Raising a lower bound with batches of operators: 8 electrons in 7 orbitals of cyanamide with its N1–C–N3 angle at 140°

Cyanamide (CH₂N₂, SMILES NC#N, with its heavy atoms numbered from the left), with its N1–C–N3 angle set to 140°. Its heavy atoms lie in the xy plane. Bond lengths in Å: N1–C 1.32; C–N3 1.15. We keep 8 electrons in 7 atom-centred combinations of RHF/6-31G orbitals, and freeze the other 14. They are 1 = sp(N1→C), 2 = sp(C→N1), 3 = sp(N1), 4 = p(C), 5 = p(N3), 6 = pz(C), 7 = pz(N3).

Let a_p and b_p remove an up and a down electron from orbital p, and E_pq = a_p†a_q + b_p†b_q. Then H = Σ h_pq E_pq + ½ Σ (pq|rs) (E_pq E_rs − δ_qr E_ps) is defined by these rounded integrals, with h_pq = h_qp and (pq|rs) = (qp|rs) = (rs|pq). Any others are set to zero. That can drop small repulsion integrals, apart from their mean field, which we add to h. With that and the rounding, this H is only a model of the active space. Energies are in millihartree.
h11 = −3759, h22 = −3698, h33 = −3282, h44 = −3328, h55 = −2884, h66 = −3339, h77 = −2886, h12 = −605, h13 = −154, h14 = −158, h15 = 33, h23 = −48, h24 = −52, h25 = −49, h34 = −122, h35 = −17, h45 = −147, h67 = −149
(11|11) = 974, (11|22) = 566, (11|33) = 687, (11|44) = 398, (11|55) = 245, (11|66) = 415, (11|77) = 249, (22|22) = 837, (22|33) = 416, (22|44) = 630, (22|55) = 335, (22|66) = 639, (22|77) = 335, (33|33) = 720, (33|44) = 322, (33|55) = 225, (33|66) = 334, (33|77) = 226, (44|44) = 672, (44|55) = 373, (44|66) = 580, (44|77) = 364, (55|55) = 748, (55|66) = 366, (55|77) = 669, (66|66) = 643, (66|77) = 375, (77|77) = 744
(12|12) = 15, (13|13) = 66, (14|14) = 5, (16|16) = 2, (23|23) = 6, (24|24) = 75, (25|25) = 3, (26|26) = 84, (27|27) = 2, (34|34) = 5, (45|45) = 6, (46|46) = 39, (47|47) = 2, (57|57) = 39, (67|67) = 6
(11|12) = −2, (11|13) = 25, (11|14) = 36, (11|15) = 2, (11|23) = −2, (11|24) = 25, (11|25) = −10, (11|34) = 9, (11|35) = 10, (11|45) = −10, (11|67) = −13, (22|12) = 26, (22|13) = 17, (22|14) = 11, (22|15) = −2, (22|23) = −21, (22|24) = 11, (22|25) = −11, (22|34) = 2, (22|35) = 3, (22|45) = −19, (22|67) = −18, (33|12) = −15, (33|13) = 38, (33|14) = 23, (33|15) = 2, (33|23) = 12, (33|24) = 23, (33|25) = −6, (33|34) = 6, (33|35) = 11, (33|45) = −5, (33|67) = −9, (44|12) = 5, (44|13) = 16, (44|14) = −8, (44|15) = −2, (44|23) = −13, (44|24) = −14, (44|25) = 2, (44|34) = −14, (44|45) = −9, (44|67) = −9, (55|13) = 15, (55|14) = −8, (55|15) = 7, (55|24) = 28, (55|25) = −6, (55|34) = −9, (55|35) = 8, (55|45) = −13, (55|67) = −13, (66|12) = 7, (66|13) = 16, (66|14) = −2, (66|15) = −2, (66|23) = −12, (66|24) = 8, (66|25) = −4, (66|34) = −8, (66|35) = 2, (66|45) = −8, (66|67) = −8, (77|13) = 14, (77|14) = −8, (77|15) = 6, (77|24) = 25, (77|25) = −5, (77|34) = −8, (77|35) = 7, (77|45) = −12, (77|67) = −14
(12|13) = 2, (12|14) = 3, (12|23) = −2, (12|24) = 2, (12|34) = 4, (13|14) = 6, (13|23) = 2, (13|24) = 18, (13|25) = −2, (13|34) = 5, (13|35) = 2, (14|23) = 2, (14|24) = 5, (14|25) = −2, (14|34) = 3, (16|26) = 3, (17|26) = 2, (23|24) = 9, (24|25) = −8, (24|34) = 4, (24|45) = 3, (24|67) = 3, (26|27) = −8, (26|46) = −15, (26|47) = 4, (26|56) = −4, (26|57) = 2, (27|46) = 3, (45|67) = 4, (46|57) = 4

E₀ is the lowest energy of this finite-basis H for 8 electrons with total spin 0. ⟨H⟩ is linear in the moments γ_pq = ⟨E_pq⟩ and Γ(pq|rs) = ⟨E_pq E_rs⟩ − δ_qr γ_ps, the spin-free one- and two-electron reduced density matrices (RDMs). As H is real, we can take the state to be real, with γ_pq = γ_qp and Γ(pq|rs) = Γ(rs|pq) = Γ(qp|sr). Minimizing ⟨H⟩ over all values of the moments that meet a chosen set of necessary conditions is a semidefinite program, and gives a lower bound (the variational 2-RDM method, or bootstrap).

Our operators are the excitations E_pq, the triplet excitations M_pq = √6 b_p†a_q, the singlet pairs S_pq = b_q a_p + b_p a_q, the triplet pairs T_pq = √6 a_q a_p, the hole pairs S† and T†, and c_p = √2 a_p and c†. The square roots only clear fractions. Averaging a state over all directions of its spin leaves γ and Γ unchanged, so we always do so, for trial states too. Then γ and Γ determine the averages of our operators' products.

The N-representability conditions that we impose are:
- Sum rules, two for the number of electrons and one for the total spin: Σ γ_pp = 8, Σ_r Γ(pq|rr) = 7γ_pq and Σ_r Γ(pr|rq) = −2γ_pq.
- Box bounds: 0 ≤ γ_pp ≤ 2, 0 ≤ Γ(pp|qq) ≤ 4, and any other γ is within ±1 and Γ within ±2.
- ⟨A†A⟩ ≥ 0 for each single operator A above.
- The square O†O has ⟨O†O⟩ ≥ 0 for every real combination O of the operators in a chosen basis, so that their moment matrix ⟨A†B⟩ is positive semidefinite. It has a block for each type of operator, and the constant 1 counts as type E. Complete blocks give the P (S, T), Q (S†, T†) and G (E, M) conditions.

This H is small enough to diagonalize, so we do that first. To make a trial state, we take the main kets of the exact lowest state, and optimize and round their amplitudes. This trial state, which we don't normalize, gives an upper bound. In its kets, pq creates the singlet pair a_p†b_q† + a_q†b_p†, and pp creates a_p†b_p†.
ψ = 50|12 33 45 67⟩ + 44|11 33 45 67⟩ + 39|22 33 45 67⟩ + 37|12 33 45 77⟩ + 36|12 33 55 67⟩ + 35|12 33 44 77⟩ + 35|12 33 55 66⟩ + 33|11 33 45 77⟩ + 32|11 33 44 77⟩ + 32|11 33 55 66⟩ + 31|22 33 45 77⟩ + 30|11 33 55 67⟩ + 30|12 33 45 66⟩ + 30|22 33 55 67⟩ + 29|11 33 45 66⟩ + 29|12 33 44 67⟩ + 29|22 33 55 66⟩ + 28|11 33 44 67⟩ + 28|22 33 44 77⟩ + 23|22 33 45 66⟩ + 22|22 33 44 67⟩ + 19|12 33 55 77⟩ − 18|11 35 44 67⟩ + 17|22 33 55 77⟩ + 16|11 33 55 77⟩ − 16|12 35 44 67⟩ + 15|11 34 55 66⟩ − 15|11 35 44 77⟩ + 14|11 34 55 67⟩ + 13|11 33 44 66⟩ + 13|12 33 44 66⟩ + 13|12 34 55 66⟩ + 13|12 34 55 67⟩ − 13|12 35 44 77⟩ − 12|11 35 44 66⟩ − 10|12 35 44 66⟩ − 10|22 35 44 67⟩ + 9|22 33 44 66⟩ + 9|22 34 55 67⟩ − 9|22 35 44 77⟩ + 8|11 34 55 77⟩ + 8|22 34 55 66⟩ + 7|12 34 55 77⟩ − 6|22 35 44 66⟩ − 5|11 25 33 67⟩ + 5|12 33 46 57⟩ + 5|15 22 33 67⟩ + 5|15 22 33 77⟩ + 5|22 34 55 77⟩ − 4|11 25 33 77⟩ + 4|11 33 46 57⟩ + 4|11 44 55 66⟩ + 4|11 44 55 67⟩ + 4|22 33 46 57⟩ − 3|11 33 44 55⟩ − 3|12 33 44 55⟩ + 3|12 44 55 67⟩ − 3|14 33 55 67⟩ − 2|11 25 33 66⟩ − 2|11 25 34 67⟩ − 2|11 25 34 77⟩ − 2|11 33 66 77⟩ + 2|11 44 55 77⟩ − 2|12 33 66 77⟩ + 2|12 44 55 66⟩ − 2|14 33 55 66⟩ + 2|15 22 33 66⟩ + 2|15 22 34 67⟩ + 2|15 22 34 77⟩ + 2|15 24 33 67⟩ + 2|17 26 33 45⟩ + 2|17 26 33 55⟩ − 2|22 33 44 55⟩ − |11 22 45 67⟩ − |11 23 55 67⟩ − |11 25 44 67⟩ − |11 26 33 57⟩ − |12 36 44 57⟩ + |12 44 55 77⟩ + |13 24 55 67⟩ − |14 33 55 77⟩ + |15 22 44 67⟩ + |15 33 44 67⟩ + |16 22 33 57⟩ + |17 26 33 44⟩ + |22 44 55 67⟩ − |24 33 55 67⟩ − |33 44 55 67⟩
Its energy is U ≈ −16733.625, and its correlation energy, counted from the determinant of its most occupied natural orbitals, is 104. The orbitals hold 1.08, 0.93, 1.88, 1.03, 1.10, 0.96 and 1.04 electrons, each rounded separately. By the gap we mean U minus the lower bound, and by a gain or loss a rise or fall of the lower bound. We also solve with complete blocks beforehand, and use that bound and E₀ to judge our progress and decide when to stop.

We start from 67 operators, and add 14 by a quick search that, after each solve, takes the candidate with the highest estimated gain per operator. That gives this basis:
Complete blocks: c, c†
Block E: 1, E11, E12, E15, E21, E22, E32, E33, E34, E35, E41, E42, E44, E45, E54, E55, E66, E67, E76, E77
Block M: M11, M12, M13, M21, M22, M33, M34, M42, M44, M45, M52, M54, M55, M66, M67, M76, M77
Block S: S11, S12, S22, S33, S44, S45, S55, S66, S67, S77
Block S†: S11†, S12†, S13†, S22†, S24†, S33†, S34†, S44†, S45†, S55†, S66†, S67†, S77†
Block T: T12, T45, T67
Block T†: T12†, T34†, T45†, T67†
The bound is then −16934.9.

For a large molecule, one solve for each operator is too slow, so here we add batches of up to 8. A candidate is an operator or small group that would give its block a negative eigenvalue at the minimizer, and its square is that of the lowest eigenvector. In each round we shortlist up to 80 candidates, by cheap estimates that use ψ. Choices are made before rounding, and ties or very near ties are broken arbitrarily. Gains, losses and computed bounds follow from the rounded gaps, so a very small gain or loss shows as zero. Moments, matrix entries, weights and other diagnostics are each rounded from unrounded values, so they can disagree in the last digits, or show as zero when small. Numbers are computed in floating point unless they are called proved. Proved bounds are rounded outwards, and the windows between them come from the printed numbers, as do percentages. By the minimizer we mean the optimal moments, taken near their analytic centre if they aren't unique.

If a square averages to −v at the minimizer, forcing it up to zero should raise the bound by about kv²/2, where k is its stiffness. A new operator often gains more than that, since it allows other squares too. One extra solve gives the stiffness of every square: 1/k = gᵀ(∇²Φ)⁻¹g, where g is the gradient of that average with respect to the independent moments, and Φ = −μ Σ log det is the interior-point solver's barrier, summed over the blocks and scalar inequalities, at the central path's point with μ = gap/200.

Candidates can overlap, if they push the minimizer the same way. With C_ij = g_iᵀ(∇²Φ)⁻¹g_j, the overlap of two is C_ij/√(C_ii C_jj), and a batch's joint estimate is the maximum of w·v − wᵀCw/2 over weights w ≥ 0. We fill batches in several ways: by violation per operator, by estimate per operator, by whatever adds most to the joint estimate per operator, and by estimate within each of the two most promising blocks, if that gives a full batch that is new. To offset the factors √6, we divide the violations in blocks M, T and T† by 3 before comparing them. We then solve again for each batch and keep the best. The gains of single candidates and pairs are shown only for comparison, and the pairs are mostly those with the lowest and highest overlaps.

The dual solution is a certificate: it writes ⟨H⟩ as the bound plus nonnegative terms, such as weighted squares. A term's slack is its value in ψ, so the slacks add up to the gap and show where the bound, or ψ, falls short. In a tight certificate, an operator's square can therefore have a large weight only if the operator nearly annihilates ψ. A certificate's split into squares isn't unique, so squares that we quote in different places can come from different splits.

Round 1. The gap is 201.3.
The off-diagonal moments that lower the minimizer's energy most, relative to ψ, are Γ(13|66) = −2 (0.00 in ψ; coefficient 32 in ⟨H⟩, counting every term with this moment), Γ(11|25) = 1.59 (−0.03 in ψ; coefficient −20 in ⟨H⟩) and Γ(26|64) = 0.84 (0.02 in ψ; coefficient −30 in ⟨H⟩).
The candidates in any of the batches:
add | lowest eigenvector of the enlarged matrix | eigenvalue −v | eigenvector's square in ψ | k | kv²/2 | gain
E13 | 0.7 E13 + 0.4 E35 + 0.4 E66 − 0.4 E77 + … | −3.0 | 0.52 | 4.1 | 18 | 17.3
E24 | 0.6 E24 + 0.5 E15 + 0.3 E76 − 0.3 E77 + … | −0.37 | 0.15 | 50 | 3.4 | 8.6
E25 | 0.7 E25 + 0.5 E66 − 0.4 E67 − 0.3 E11 + … | −2.9 | 0.29 | 9.1 | 38 | 29.2
E31 | 0.7 E31 + 0.4 E35 + 0.4 E66 − 0.4 E77 + … | −3.4 | 0.12 | 3.9 | 23 | 25.0
E51 | 0.7 E51 + 0.3 E21 − 0.3 E22 + 0.3 E11 + … | −0.86 | 0.090 | 71 | 26 | 16.6
E52 | 0.7 E52 + 0.4 E66 − 0.3 E11 − 0.3 E76 + … | −2.8 | 0.41 | 11 | 43 | 29.2
E56, E62 | 0.7 E62 − 0.7 E56 | −1.5 | 0.46 | 63 | 71 | 11.9
M15 | 0.7 M15 − 0.4 M33 + 0.3 M66 + 0.3 M77 + … | −5.8 | 0.70 | 1.9 | 32 | 20.1
M24 | 0.6 M24 − 0.4 M67 + 0.4 M76 + 0.4 M66 + … | −1.8 | 0.60 | 10 | 16 | 15.0
M26, M65 | 0.7 M65 + 0.7 M26 | −4.5 | 1.5 | 7.4 | 75 | 12.1
M35 | 0.7 M35 − 0.5 M13 + 0.4 M12 + 0.08 M22 + … | −6.2 | 0.82 | 1.3 | 25 | 15.3
M51 | 0.7 M51 − 0.4 M33 + 0.4 M66 + 0.3 M77 + … | −6.1 | 0.42 | 1.9 | 35 | 20.8
M56, M62 | 0.7 M56 + 0.7 M62 | −4.8 | 1.3 | 7.4 | 85 | 13.1
S15 | 0.8 S15 + 0.5 S33 − 0.3 S12 + 0.2 S11 + … | −2.8 | 1.3 | 6.1 | 24 | 15.3
S24 | 0.6 S24 + 0.5 S67 − 0.4 S66 − 0.3 S77 + … | −0.73 | 0.19 | 42 | 11 | 7.3
S25 | 0.7 S25 − 0.6 S66 + 0.3 S67 − 0.1 S11 + … | −4.2 | 0.27 | 2.0 | 18 | 19.5
S15† | 0.7 S15† + 0.7 S33† − 0.1 S12† + 0.1 S11† + … | −4.0 | 0.21 | 4.7 | 38 | 21.6
S25† | 0.7 S25† − 0.6 S66† + 0.2 S67† − 0.2 S11† + … | −3.8 | 0.65 | 2.2 | 16 | 28.1
Some pairs of them:
one | other | overlap | gain from both
E13 | S15 | 0.25 | 25.1
E24 | S24 | −0.04 | 15.4
M26, M65 | M56, M62 | 0.98 | 25.4
S15 | S15† | 0.96 | 22.0
The batches:
filled by | candidates | sum of estimates | joint estimate | gain
most violated | S25; S15†; S25†; E31; E13; E25; S15; E52 | 218 | 122 | 102.6
highest estimates | M56, M62; E52; S15†; E25; M26, M65; M51 | 314 | 191 | 67.6
best joint estimate | M56, M62; E52; S15†; E31; M24; E51; S24 | 242 | 226 | 109.2
block M only | M56, M62; M26, M65; M51; M15; M35; M24 | 268 | 162 | 78.5
block E only | E52; E25; E56, E62; E51; E31; E13; E24 | 222.4 | 155 | 103.2
We keep E31, E51, E52, M24, M56, M62, S24 and S15†. The operator E51 − 1.1 E52 takes an electron from the antibonding combination of sp(N1→C) and sp(C→N1), φ1 − 1.1φ2 (where φ_p is orbital p), which holds only 0.019 electrons. So its square averages to only 0.035 in ψ, against 0.48 for E51 alone. The new certificate has E51 in the square of E66 − 0.77 E51 + 0.36 E55 − 2.44 + …, with weight 15, and its cross terms with E51 supply 47 of the coefficient 66 of γ15 in ⟨H⟩.

Round 2. The gap is 92.1.
Off the diagonal, the energy is lowered most by Γ(26|47) = −2 (0.00 in ψ; coefficient 8 in ⟨H⟩), γ34 = 0.40 (0.34 in ψ; coefficient −244 in ⟨H⟩), γ14 = 0.058 (0.024 in ψ; coefficient −316 in ⟨H⟩) and Γ(26|62) = −0.58 (−0.46 in ψ; coefficient 84 in ⟨H⟩).
The candidates in any of the batches:
add | eigenvector | −v | in ψ | k | kv²/2 | gain
E13 | 0.7 E52 − 0.6 E13 − 0.2 E51 + 0.2 E41 + … | −0.59 | 0.34 | 12 | 2.1 | 3.2
E25 | 0.7 E31 − 0.6 E25 − 0.3 E15 + 0.08 E41 + … | −0.86 | 0.089 | 8.9 | 3.3 | 7.7
E26, E75 | 0.7 E75 + 0.7 E26 | −1.6 | 0.51 | 35 | 45 | 6.5
E43 | 0.5 E44 − 0.4 E43 + 0.3 E55 + 0.3 E66 + … | −0.13 | 0.053 | 110 | 0.9 | 8.4
E46, E72 | 0.7 E46 − 0.7 E72 | −1.5 | 0.46 | 5.6 | 6.3 | 3.0
E47, E57, E62 | 0.7 E62 + 0.5 E57 + 0.5 E47 | −2.6 | 0.25 | 11 | 37 | 11.6
E57, E62 | 0.7 E57 + 0.7 E62 | −1.7 | 0.47 | 35 | 51 | 6.7
M25 | 0.6 M25 + 0.5 M76 + 0.3 M66 − 0.3 M24 + … | −0.84 | 0.22 | 5.5 | 1.9 | 3.5
M46 | 0.8 M56 + 0.5 M62 + 0.4 M46 | −0.49 | 0.46 | 29 | 3.5 | 2.1
M72 | 0.7 M56 − 0.7 M72 + … | −3.0 | 1.2 | 0.23 | 1.0 | 2.1
S25 | 0.7 S25 + 0.6 S67 − 0.4 S66 − 0.1 S77 + … | −1.7 | 0.28 | 0.30 | 0.4 | 2.8
S34 | 0.5 S12 + 0.5 S34 − 0.5 S44 − 0.4 S22 + … | −0.28 | 0.091 | 94 | 3.7 | 4.0
S25† | 0.7 S25† + 0.6 S67† + 0.3 S77† + 0.2 S15† + … | −1.5 | 0.39 | 0.19 | 0.2 | 5.3
T24 | 0.8 T67 + 0.6 T24 + 0.03 T12 + … | −3.2 | 0.57 | 1.5 | 7.7 | 3.7
T24† | 0.8 T67† + 0.6 T24† − 0.03 T34† + … | −3.2 | 0.62 | 1.5 | 7.7 | 3.9
T35† | 0.7 T12† − 0.7 T35† + … | −1.1 | <0.01 | 7.2 | 4.4 | 3.2
Some pairs of them:
one | other | overlap | gain from both
E26, E75 | E43 | −0.01 | 15.0
E43 | M25 | −0.41 | 11.5
E46, E72 | T24† | 0.99 | 3.9
T24 | T24† | 1.00 | 3.9
The batches:
filled by | candidates | sum of estimates | joint estimate | gain
most violated | S25; S25†; T24†; T24; M72; E47, E57, E62 | 54.0 | 38 | 18.0
highest estimates | E57, E62; E26, E75; T24†; T24; T35†; S34 | 119.5 | 64 | 17.4
best joint estimate | E57, E62; T24†; T35†; M46; S34; M25; E43 | 73.1 | 73 | 28.8
block E only | E57, E62; E26, E75; E25; E46, E72; E13 | 107.7 | 61 | 21.0
We keep E43, E57, E62, M25, M46, S34, T24† and T35†. The new certificate has E43 in the square of E55 + 0.81 E44 − 0.27 E43 − 2.93 + …, with weight 146.

Round 3. The gap is 63.3.
Slack in each block or other part of the certificate, leaving out any that rounds to zero: E 23, M 19, S 5, S† 8, T† 1, c 7.
Terms with most slack, taking at most one from each block: the square of E77 + 0.91 E55 − 0.66 E22 − 0.53 E44 + … with weight 120 has 8; the square of M67 − 0.89 M76 + 0.85 M77 + 0.65 M11 + … with weight 14 has 7; the square of c2 − 0.9 c1 + 0.61 c4 − 0.51 c5 + … with weight 115 has 7.
The candidates in any of the batches:
add | eigenvector | −v | in ψ | k | kv²/2 | gain
E14 | 0.5 E76 + 0.5 E14 − 0.5 E77 − 0.4 E15 + … | −0.19 | 0.069 | 38 | 0.7 | 1.3
E25 | 0.6 E15 + 0.5 E25 − 0.4 E76 + 0.3 E77 + … | −0.16 | 0.077 | 4.2 | 0.1 | 4.0
E46 | 0.7 E57 + 0.5 E46 + 0.4 E62 | −0.13 | 0.11 | 130 | 1.1 | 1.2
E47 | 0.8 E57 + 0.5 E62 + 0.4 E47 | −0.17 | 0.20 | 94 | 1.4 | 1.1
E56 | 0.7 E57 + 0.5 E62 − 0.4 E56 | −0.19 | 0.19 | 93 | 1.7 | 1.2
M27 | 0.8 M56 + 0.5 M46 + 0.2 M62 + 0.1 M27 | −0.015 | 0.23 | 150 | <0.1 | 0.1
M31 | 0.7 M31 + 0.4 M76 + 0.3 M66 − 0.3 M77 + … | −0.83 | 0.045 | 0.89 | 0.3 | 3.9
M41 | 0.6 M41 + 0.4 M54 − 0.4 M42 + 0.3 M77 + … | −0.35 | 0.12 | 1.4 | 0.1 | 4.7
M43 | 0.5 M67 − 0.4 M33 + 0.4 M44 − 0.3 M43 + … | −0.15 | 0.086 | 26 | 0.3 | 1.4
M47 | 0.6 M46 + 0.6 M56 − 0.5 M47 + 0.2 M62 | −0.31 | 0.20 | 120 | 5.8 | 4.1
M65 | 0.8 M56 + 0.5 M46 + 0.2 M62 − 0.1 M65 | −0.013 | 0.21 | 200 | <0.1 | 0.1
M74 | 0.8 M56 + 0.5 M46 + 0.2 M62 + 0.2 M74 | −0.033 | 0.21 | 140 | 0.1 | 0.2
M75 | 0.8 M56 + 0.5 M46 + 0.2 M62 + 0.1 M75 | −0.025 | 0.20 | 180 | 0.1 | 0.1
S13 | 0.6 S67 − 0.6 S66 + 0.4 S24 − 0.1 S13 + … | −0.012 | 0.087 | 530 | <0.1 | 0.1
S15 | 0.7 S44 − 0.4 S15 − 0.4 S45 − 0.3 S34 + … | −0.091 | 0.091 | 130 | 0.5 | 1.3
S23 | 0.7 S22 + 0.4 S24 − 0.3 S12 − 0.2 S23 + … | −0.023 | 0.062 | 8.4 | <0.1 | 0.3
S25 | 0.6 S66 − 0.5 S25 − 0.4 S67 + 0.3 S22 + … | −0.21 | 0.088 | 0.89 | <0.1 | 3.0
S46, S47, S56, S57 | 0.6 S46 + 0.6 S57 − 0.3 S56 − 0.3 S47 | −0.29 | 0.065 | 150 | 6.3 | 5.2
S14† | 0.5 S14† + 0.5 S24† − 0.3 S44† + 0.3 S55† + … | −0.15 | 0.039 | 1.1 | <0.1 | 3.3
S25† | 0.6 S25† + 0.4 S77† + 0.4 S15† + 0.3 S24† + … | −0.21 | 0.051 | 0.13 | <0.1 | 2.1
Some pairs of them:
one | other | overlap | gain from both
E46 | E56 | 0.87 | 1.4
M27 | S15 | −0.15 | 1.5
M65 | M75 | 0.96 | 0.2
M74 | S14† | 0.00 | 3.5
The batches:
filled by | candidates | sum of estimates | joint estimate | gain
most violated | M31; S25†; S25; E56; E14; E47; E25; S14† | 4.2 | 2.7 | 21.0
highest estimates | M47; E56; S46, S47, S56, S57; E47; E46 | 16.3 | 9.4 | 9.5
best joint estimate | M47; E46; E14; S46, S47, S56, S57; E47 | 15.3 | 11 | 10.7
block S only | S46, S47, S56, S57; S15; S13; S25; S23 | 6.8 | 6.8 | 14.3
block M only | M47; M31; M43; M41; M74; M75; M27; M65 | 6.7 | 6.1 | 14.0
We keep E14, E25, E47, E56, M31, S25, S14† and S25†. The operator E25 + 1.1 E15 puts an electron into the bonding combination of sp(C→N1) and sp(N1→C), φ2 + 1.1φ1, which already holds 1.99 electrons. So its square averages to only 0.019 in ψ, against 0.60 for E25 alone.

Round 4. The gap is 42.3.
Off the diagonal, the energy is lowered most by Γ(26|62) = −0.57 (−0.46 in ψ; coefficient 84 in ⟨H⟩), γ34 = 0.369 (0.341 in ψ; coefficient −244 in ⟨H⟩), γ14 = 0.044 (0.024 in ψ; coefficient −316 in ⟨H⟩) and Γ(46|64) = −0.64 (−0.50 in ψ; coefficient 39 in ⟨H⟩).
The candidates in any of the batches:
add | eigenvector | −v | in ψ | k | kv²/2 | gain
E13 | 0.4 E66 − 0.4 E77 − 0.3 E67 + 0.3 E13 + … | −0.044 | 0.037 | 400 | 0.4 | 2.4
E13, E23 | 0.5 E13 + 0.5 E23 − 0.4 E67 − 0.3 E77 + … | −0.18 | 0.016 | 65 | 1.1 | 4.2
E23 | 0.4 E55 − 0.3 E22 + 0.3 E45 + 0.2 E23 + … | −0.050 | 0.038 | 820 | 1.0 | 3.0
E24 | 0.6 E24 − 0.3 E35 + 0.3 E14 − 0.3 E66 + … | −0.16 | 0.025 | 150 | 1.9 | 3.3
E36 | 0.6 E57 + 0.6 E36 + 0.4 E47 − 0.3 E56 + … | −0.11 | 0.020 | 0.17 | <0.1 | 0.0
E46 | 0.9 E46 + 0.3 E56 − 0.3 E47 − 0.1 E62 + … | −0.043 | 0.017 | 1200 | 1.1 | 1.5
E53 | 0.5 E42 − 0.4 E53 − 0.4 E55 + 0.3 E52 + … | −0.049 | 0.029 | 510 | 0.6 | 2.3
E64, E74 | 0.7 E57 − 0.6 E64 − 0.4 E74 + 0.3 E47 + … | −0.050 | 0.058 | 680 | 0.9 | 1.5
E75 | 0.9 E57 + 0.4 E47 − 0.3 E56 + 0.1 E75 + … | −0.0057 | 0.026 | 6000 | 0.1 | 0.2
M32 | 0.7 M32 + 0.3 M76 + 0.3 M67 − 0.3 M33 + … | −0.22 | 0.044 | 0.089 | <0.1 | 2.3
M35 | 0.7 M35 − 0.5 M76 − 0.5 M67 + 0.2 M45 + … | −0.29 | 0.067 | 0.031 | <0.1 | 0.1
M47 | 0.7 M46 + 0.5 M56 − 0.5 M47 + 0.08 M62 | −0.16 | 0.094 | 110 | 1.4 | 1.1
S15 | 0.5 S15 − 0.5 S67 − 0.4 S25 + 0.4 S77 + … | −0.090 | 0.022 | 29 | 0.1 | 1.1
S35† | 0.7 S35† − 0.4 S67† − 0.3 S77† + 0.3 S15† + … | −0.11 | 0.022 | 0.060 | <0.1 | 1.6
S46†, S47†, S56†, S57† | 0.6 S57† + 0.6 S46† + 0.4 S56† + 0.3 S47† | −0.21 | 0.038 | 250 | 5.5 | 4.7
T36†, T37† | 0.7 T36† + 0.7 T37† | −0.081 | 0.012 | 120 | 0.4 | 0.4
Some pairs of them:
one | other | overlap | gain from both
E13 | E24 | 0.27 | 6.8
E36 | M35 | 0.64 | 0.2
E46 | T36†, T37† | −0.26 | 2.2
M47 | S46†, S47†, S56†, S57† | 0.74 | 4.7
The batches:
filled by | candidates | sum of estimates | joint estimate | gain
most violated | E24; E36; S35†; M35; S15; E13, E23; M32 | 3.1 | 2.2 | 9.5
highest estimates | E24; M47; S46†, S47†, S56†, S57†; E46; E23 | 10.9 | 7.4 | 12.4
best joint estimate | E24; M47; S46†, S47†, S56†, S57†; T36†, T37† | 9.2 | 8.3 | 7.5
block E only | E24; E46; E23; E53; E64, E74; E13; E75 | 6.0 | 4.6 | 12.6
We keep E13, E23, E24, E46, E53, E64, E74 and E75. The operator E23 + 1.1 E13 puts an electron into the bonding combination of sp(C→N1) and sp(N1→C), φ2 + 1.1φ1, which already holds 1.99 electrons. So its square averages to only 0.030 in ψ, against 1.0 for E23 alone.

Round 5. The gap is 29.67.
Slack by part: E 13.2, M 9.5, S 2.1, S† 4.2, T† 0.7.
Off the diagonal, the energy is lowered most by Γ(26|62) = −0.55 (−0.46 in ψ; coefficient 84 in ⟨H⟩), γ34 = 0.363 (0.341 in ψ; coefficient −244 in ⟨H⟩), γ14 = 0.041 (0.024 in ψ; coefficient −316 in ⟨H⟩) and Γ(26|26) = −0.06 (0.00 in ψ; coefficient 84 in ⟨H⟩).
The candidates in any of the batches:
add | eigenvector | −v | in ψ | k | kv²/2 | gain
E26 | 0.7 E46 + 0.4 E56 − 0.4 E47 − 0.3 E26 + … | −0.032 | 0.049 | 1400 | 0.72 | 1.36
E27 | 0.6 E46 − 0.5 E47 + 0.5 E56 − 0.09 E27 + … | −0.0037 | 0.018 | 3900 | 0.03 | 0.08
E36 | 0.6 E57 + 0.6 E36 + 0.3 E47 − 0.3 E56 + … | −0.093 | 0.011 | 0.11 | <0.01 | 0.00
E36, E37 | 0.6 E37 − 0.5 E36 − 0.4 E57 + 0.4 E56 + … | −0.16 | 0.006 | 0.18 | <0.01 | 1.17
E37 | 0.8 E37 + 0.4 E46 + 0.4 E56 − 0.1 E57 + … | −0.094 | 0.0087 | 0.17 | <0.01 | 0.16
E61 | 0.6 E62 − 0.5 E46 − 0.5 E61 − 0.3 E57 + … | −0.031 | 0.019 | 1.1 | <0.01 | 0.12
E65 | 0.5 E75 + 0.5 E65 − 0.5 E64 − 0.5 E74 + … | −0.076 | 0.016 | 760 | 2.2 | 2.66
E72 | 0.4 E72 + 0.4 E62 + 0.4 E74 − 0.4 E57 + … | −0.031 | 0.025 | 320 | 0.15 | 0.29
E73 | 0.7 E64 + 0.5 E75 − 0.3 E46 + 0.2 E73 + … | −0.015 | 0.013 | 4.0 | <0.01 | 0.00
M35 | 0.7 M35 − 0.5 M67 − 0.4 M76 + 0.1 M44 + … | −0.31 | 0.069 | 0.022 | <0.01 | 0.43
M43 | 0.6 M76 + 0.5 M33 + 0.3 M43 − 0.3 M44 + … | −0.13 | 0.054 | 65 | 0.55 | 1.31
M47 | 0.7 M46 − 0.5 M47 + 0.5 M56 + 0.1 M62 | −0.093 | 0.061 | 180 | 0.78 | 0.96
M47, M57 | 0.6 M56 − 0.5 M47 + 0.4 M46 − 0.4 M57 + … | −0.21 | 0.038 | 67 | 1.5 | 1.77
M53 | 0.6 M76 + 0.4 M33 − 0.4 M53 + 0.3 M67 + … | −0.25 | 0.10 | 0.070 | <0.01 | 0.42
S13 | 0.5 S24 − 0.4 S66 − 0.4 S25 − 0.1 S13 + … | −0.018 | 0.036 | 600 | 0.10 | 0.24
S14 | 0.6 S24 − 0.5 S14 − 0.4 S66 + 0.2 S67 + … | −0.056 | 0.023 | 120 | 0.19 | 0.73
S15 | 0.6 S25 − 0.5 S77 − 0.5 S15 + 0.3 S67 + … | −0.067 | 0.023 | 48 | 0.11 | 0.23
S46†, S47†, S56†, S57† | 0.7 S57† + 0.5 S46† + 0.4 S56† + 0.4 S47† | −0.13 | 0.015 | 300 | 2.5 | 2.76
T36†, T37† | 0.7 T36† + 0.7 T37† | −0.079 | 0.012 | 190 | 0.59 | 0.61
Some pairs of them:
one | other | overlap | gain from both
E36, E37 | M35 | 0.96 | 1.94
E65 | E73 | 0.00 | 2.66
M35 | M53 | 0.97 | 1.24
M47, M57 | T36†, T37† | −0.44 | 2.79
The batches:
filled by | candidates | sum of estimates | joint estimate | gain
most violated | M35; E37; E36; M53; E65; S15; S14; M43 | 3.05 | 2.4 | 5.36
highest estimates | E65; M47; E26; S46†, S47†, S56†, S57†; M43 | 6.75 | 6.0 | 6.70
best joint estimate | E65; E26; M47, M57; M43; T36†, T37†; S13 | 5.66 | 5.4 | 6.79
block E only | E65; E26; E72; E27; E36, E37; E61; E73 | 3.10 | 3.3 | 6.05
We keep E26, E65, M43, M47, M57, S13, T36† and T37†. The operator E65 + E75 puts an electron into the bonding combination of pz(C) and pz(N3), φ6 + φ7, which already holds 1.94 electrons. So its square averages to only 0.082 in ψ, against 0.59 for E65 alone. The new certificate has E65 in the square of E64 − 0.97 E65 − 0.95 E57 − 0.9 E75 + …, with weight 14.

Round 6. The gap is 22.88.
Terms with most slack: the square of E77 + 0.98 E55 − 0.59 E22 − 0.57 + … with weight 148 has 3.0; the square of M12 + 0.9 M22 − 0.74 M21 − 0.59 M11 + … with weight 50 has 2.7.
The candidates in any of the batches:
add | eigenvector | −v | in ψ | k | kv²/2 | gain
E17 | 0.5 E17 + 0.5 E26 + 0.3 E47 − 0.3 E46 + … | −0.060 | 0.019 | 0.19 | <0.01 | 0.04
E27 | 0.5 E26 − 0.4 E46 − 0.4 E27 − 0.3 E64 + … | −0.039 | 0.026 | 480 | 0.37 | 0.69
E36 | 0.7 E36 + 0.6 E57 + 0.3 E46 + 0.3 E47 + … | −0.13 | 0.006 | 0.086 | <0.01 | 0.00
E37 | 0.7 E37 + 0.5 E56 + 0.4 E46 − 0.3 E57 + … | −0.081 | 0.012 | 0.093 | <0.01 | 0.00
E61 | 0.6 E62 − 0.5 E61 − 0.4 E46 − 0.3 E56 + … | −0.026 | 0.027 | 0.82 | <0.01 | 0.07
E63 | 0.6 E64 − 0.6 E65 + 0.4 E74 − 0.1 E63 + … | −0.016 | 0.019 | 2.4 | <0.01 | 0.00
E72 | 0.5 E64 + 0.5 E74 + 0.4 E62 + 0.4 E72 + … | −0.024 | 0.018 | 520 | 0.15 | 0.20
E73 | 0.8 E75 + 0.4 E65 − 0.3 E74 + 0.2 E73 + … | −0.025 | 0.012 | 0.57 | <0.01 | 0.00
M35 | 0.7 M35 − 0.5 M67 − 0.4 M76 − 0.09 M34 + … | −0.34 | 0.056 | 0.015 | <0.01 | 0.37
M53 | 0.6 M76 − 0.5 M53 + 0.4 M67 + 0.3 M54 + … | −0.20 | 0.11 | 0.031 | <0.01 | 0.16
M65 | 0.6 M56 − 0.5 M47 + 0.5 M46 − 0.07 M65 + … | −0.0069 | 0.026 | 1100 | 0.03 | 0.06
M75 | 0.6 M56 − 0.5 M47 + 0.5 M46 + 0.06 M75 + … | −0.0077 | 0.026 | 1100 | 0.03 | 0.07
S14 | 0.6 S24 − 0.5 S14 + 0.4 S77 − 0.3 S66 + … | −0.051 | 0.028 | 110 | 0.14 | 0.41
S15 | 0.5 S25 − 0.5 S15 − 0.4 S77 + 0.4 S67 + … | −0.036 | 0.015 | 32 | 0.02 | 0.21
S23 | 0.4 S24 + 0.4 S77 − 0.4 S25 − 0.4 S23 + … | −0.010 | 0.029 | 0.14 | <0.01 | 0.00
S35 | 0.6 S45 − 0.5 S44 − 0.4 S55 − 0.2 S35 + … | −0.016 | 0.010 | 12 | <0.01 | 0.22
S36, S37, S56, S57 | 0.6 S57 − 0.5 S56 − 0.5 S37 + 0.5 S36 | −0.060 | 0.045 | 0.12 | <0.01 | 0.00
S16†, S26† | 0.8 S26† + 0.6 S16† | −0.0077 | 0.017 | 5200 | 0.15 | 0.17
S37†, S56† | 0.9 S37† + 0.5 S56† | −0.11 | 0.024 | 0.087 | <0.01 | 0.00
T25† | 0.6 T67† − 0.4 T35† + 0.4 T12† − 0.2 T25† + … | −0.013 | 0.0051 | 500 | 0.04 | 0.10
Some pairs of them:
one | other | overlap | gain from both
E36 | M53 | 0.79 | 0.17
E63 | E73 | −0.60 | 0.14
M35 | S36, S37, S56, S57 | 0.98 | 0.37
M65 | M75 | 0.97 | 0.07
The batches:
filled by | candidates | sum of estimates | joint estimate | gain
most violated | E36; M35; E37; M53; E17; S37†, S56†; S14 | 0.14 | 0.15 | 1.37
highest estimates | E27; S14; E72; S16†, S26†; T25†; M75; M65 | 0.91 | 0.72 | 1.49
best joint estimate | E27; S16†, S26†; T25†; S14; E72; S15; M75 | 0.90 | 0.74 | 1.88
block E only | E27; E72; E36; E17; E37; E63; E61; E73 | 0.52 | 0.40 | 3.02
block S only | S14; S15; S35; S36, S37, S56, S57; S23 | 0.16 | 0.17 | 1.02
We keep E17, E27, E36, E37, E61, E63, E72 and E73.

Round 7. The gap is 19.86.
Off the diagonal, the energy is lowered most by Γ(26|62) = −0.52 (−0.46 in ψ; coefficient 84 in ⟨H⟩), γ34 = 0.361 (0.341 in ψ; coefficient −244 in ⟨H⟩) and γ14 = 0.034 (0.024 in ψ; coefficient −316 in ⟨H⟩).
The candidates in any of the batches:
add | eigenvector | −v | in ψ | k | kv²/2 | gain
E16 | 0.5 E16 + 0.5 E26 + 0.3 E46 + 0.3 E74 + … | −0.036 | 0.012 | 730 | 0.47 | 1.00
E71 | 0.6 E71 − 0.4 E72 − 0.4 E74 + 0.4 E75 + … | −0.040 | 0.0095 | 270 | 0.22 | 0.95
M15 | 0.5 M15 + 0.4 M25 + 0.4 M34 − 0.4 M67 + … | −0.032 | 0.027 | 180 | 0.09 | 0.25
M32 | 0.7 M32 − 0.4 M33 − 0.3 M31 + 0.3 M45 + … | −0.030 | 0.013 | 380 | 0.17 | 0.50
M35 | 0.7 M35 − 0.4 M34 + 0.3 M76 + 0.3 M54 + … | −0.049 | 0.016 | 260 | 0.31 | 0.51
M36, M37 | 0.6 M37 − 0.5 M36 + 0.5 M56 − 0.3 M57 + … | −0.078 | 0.013 | 72 | 0.22 | 0.22
M41 | 0.4 M41 − 0.4 M42 + 0.3 M77 + 0.3 M11 + … | −0.031 | 0.019 | 240 | 0.12 | 0.39
M51 | 0.5 M52 − 0.4 M51 − 0.4 M33 − 0.4 M55 + … | −0.035 | 0.022 | 260 | 0.16 | 0.42
M53 | 0.5 M54 − 0.4 M45 − 0.3 M67 − 0.3 M53 + … | −0.036 | 0.014 | 770 | 0.50 | 0.88
S14 | 0.6 S14 − 0.4 S24 + 0.4 S67 − 0.3 S77 + … | −0.028 | 0.014 | 180 | 0.07 | 0.35
S15 | 0.5 S15 − 0.5 S67 − 0.4 S25 + 0.3 S66 + … | −0.030 | 0.012 | 150 | 0.07 | 0.16
S35 | 0.6 S45 − 0.4 S44 − 0.4 S55 − 0.3 S35 + … | −0.016 | 0.010 | 2200 | 0.28 | 0.45
S23† | 0.7 S23† + 0.5 S33† + 0.5 S13† + 0.2 S34† + … | −0.015 | 0.0023 | 2800 | 0.32 | 0.65
S35† | 0.7 S35† + 0.4 S34† − 0.3 S55† − 0.3 S13† + … | −0.019 | 0.0034 | 1100 | 0.20 | 0.30
T15† | 0.5 T67† + 0.5 T45† + 0.5 T12† + 0.2 T15† + … | −0.015 | 0.0057 | 1200 | 0.14 | 0.22
Some pairs of them:
one | other | overlap | gain from both
E71 | S14 | −0.31 | 1.31
M35 | M36, M37 | 0.47 | 0.61
M41 | M51 | 0.54 | 0.68
M53 | S15 | −0.01 | 1.11
The batches:
filled by | candidates | sum of estimates | joint estimate | gain
most violated | E71; E16; S15; S14; S35†; M35; S35; S23† | 1.94 | 1.5 | 4.28
highest estimates | M53; E16; S23†; M35; S35; E71; S35†; M32 | 2.47 | 1.6 | 4.49
best joint estimate | M53; E16; S23†; S35; T15†; M51; S35†; S14 | 2.14 | 1.7 | 3.88
block M only | M53; M35; M32; M51; M41; M36, M37; M15 | 1.57 | 1.0 | 2.55
We keep E16, E71, M32, M35, M53, S35, S23† and S35†. The operator E71 − 1.1 E72 takes an electron from the antibonding combination of sp(N1→C) and sp(C→N1), φ1 − 1.1φ2, which holds only 0.019 electrons. So its square averages to only 0.024 in ψ, against 0.50 for E71 alone. The new certificate has E71 in the square of E71 − 0.75 E26 − 0.64 E72 + 0.43 E75 + …, with weight 34, and its cross terms with E71 supply 30 of the coefficient 66 of γ15 in ⟨H⟩.

With 56 operators added, the bound is −16749.00 and the gap is 15.37. We stop here, because little is left to gain in this way.

To judge what completing one block would gain, we can add up kv²/2 over the negative eigenvectors that it would have at the last minimizer:
block | lowest eigenvalue | Σ kv²/2 | gain
M | −0.066 | 0.68 | 1.13
S | −0.024 | 0.30 | 0.60
S† | −0.036 | 0.29 | 0.64
T | −0.0070 | 0.03 | 0.03
T† | −0.023 | 0.44 | 1.12
Completing every block, which gives all of P, Q and G, would leave a gap of 13.21. Adding the T1 and T2 conditions as well, ⟨O†O + OO†⟩ ≥ 0 for every cubic O, would leave 5.22.

Call an orbital full if it holds over 1.5 electrons in ψ, empty if under 0.5, and otherwise half-full. This is what the bound loses when a whole class of operators is taken out of the basis, leaving aside the constant and any linear operators:
block | takes electrons from | puts them into | operators | loss
E | half-full | half-full | 36 | 932
E | full | half-full | 6 | 7.40
E | half-full | full | 6 | 6.28
E | full | full | 1 | 0.00
M | half-full | half-full | 21 | 27.2
M | full | half-full | 3 | 1.26
M | half-full | full | 4 | 0.64
M | full | full | 1 | 0.00
S | half-full, half-full | – | 11 | 2.99
S | full, half-full | – | 3 | 1.07
S | full, full | – | 1 | 0.54
S† | – | half-full, half-full | 13 | 6.04
S† | – | full, half-full | 4 | 1.62
S† | – | full, full | 1 | 2.10
T | half-full, half-full | – | 3 | 0.00
T† | – | half-full, half-full | 4 | 2.14
T† | – | full, half-full | 4 | 0.60

The sum-of-squares certificate for the conditions that we chose, rounded to rational numbers and verified in exact arithmetic, proves E₀ ≥ −16749.00. These are some of its main squares:
weight | operator | slack
331 | E77 + 0.83 E55 − 0.39 E11 − 2.03 + … | 1.7
316 | E22 + 0.55 E12 − 0.45 E21 − 1.52 + … | 1.0
135 | E44 + 0.63 E66 − 0.44 E11 − 1.28 + … | 1.1
82 | S12† + 0.63 S11† + 0.54 S22† + 0.14 S23† + … | 0.4
67 | M22 + 0.44 M12 − 0.41 M21 + 0.29 M32 + … | 0.5
28 | M11 + 0.62 M21 − 0.56 M12 − 0.38 M55 + … | 0.6
To see why S22† and S12† go together, note that S22†|11 33 45 67⟩ = −S12†|12 33 45 67⟩. These kets have amplitudes 44 and 50 in ψ, so they cancel in S22† + 0.88 S12†. Its square averages to 0.015 in ψ, against 1.0 for S22† alone.

With the trial state, we have proved −16749.00 ≤ E₀ ≤ −16733.62, a window of 15.38, or 15% of ψ's correlation energy. Our earlier diagonalization gave E₀ ≈ −16737.88, so the lower bound is off by 11.12 and the upper by 4.26.